Inner projections for two electrons on a sphere

Two electrons on the surface of a sphere in ℝ³ have H = −½(∇₁² + ∇₂²) + V, with V = 1/r along the chord r, for unit radius. For a radius of 1 bohr the energy is E hartree. E is the second level of symmetry ¹S, whose states are functions of r alone.

Bounds are rounded outwards (lower ones down, upper ones up). Gaps come from the printed numbers.

Write the state as f(r) times the free state with orbital momenta 0 and 0. On f, H = K + V, and means ⟨…⟩ have the weight r on [0, 2]. Here Krᵏ = ¼k(k + 2) rᵏ − k² rᵏ⁻², so Kr = −1/r + (3/4)r and Kr² = −4 + 2r². Its levels are 0, 2, 6, 12, … ⟨Krᵏ⟩ = 0 and ⟨r⟩ = 4/3 give ⟨r⁻¹⟩ = 1, ⟨r²⟩ = 2, ⟨r³⟩ = 16/5, ⟨r⁴⟩ = 16/3 and ⟨r⁵⟩ = 64/7.

Schwarz's inequality gives V ≥ |g⟩⟨g|/⟨g²/V⟩ for any g. Choosing g = (K − ε)f makes this weaker repulsion solvable: it lifts as many of K's levels above ε as the quadratic form G = ⟨fg⟩ + ⟨g²/V⟩ has negative directions. Try f = 1 − (1/2)r², with Kf = 2 − r² and 1/V = r:
⟨f²⟩ = ⟨1 − r² + (1/4)r⁴⟩ = 1 − 2 + 4/3 = 1/3
⟨rf²⟩ = ⟨r − r³ + (1/4)r⁵⟩ = 4/3 − 16/5 + 16/7 = 44/105.
So G = (44/105)(ε − 2)² − (1/3)(ε − 2), negative from 2.000 to 2.795. Hence E ≥ 2.795.

At ε = 3.217, one of two levels must be lifted:
f = 1 + 1.377r − 1.332r²
g = −1.377/r + 2.111 − 3.397059r + 1.621044r²
⟨fg⟩ ≈ ⟨−1.377/r + 0.214871 + 1.343952r − 5.8685582r² + 6.7570602r³ − 2.1592306r⁴⟩ ≈ −1.00061
⟨g²/V⟩ ≈ ⟨1.896129/r − 5.813694 + 13.811821r − 18.806738r² + 18.384058r³ − 11.013564r⁴ + 2.6277836r⁵⟩ ≈ 1.00015.
G ≈ −0.00046 < 0, so E ≥ 3.217. Bazley's projection on 2, 3, 4, 8 and 16 of K's eigenfunctions gives 2.958, 3.109, 3.163, 3.229 and 3.257.

Building f from the first n of 1, r, r², …, with Rayleigh–Ritz in the same, encloses E. Gaps are relative to V's shift of this level, about 1.28.
n | lower | upper | gap | time
3 | 3.217 | 3.295 | 6.1% | 10 ms
4 | 3.28082 | 3.28094 | 0.0094% | 20 ms
6 | 3.280923952 | 3.280923976 | 1.9×10⁻⁶% | 20 ms
So 3.280923952 ≤ E ≤ 3.280923976.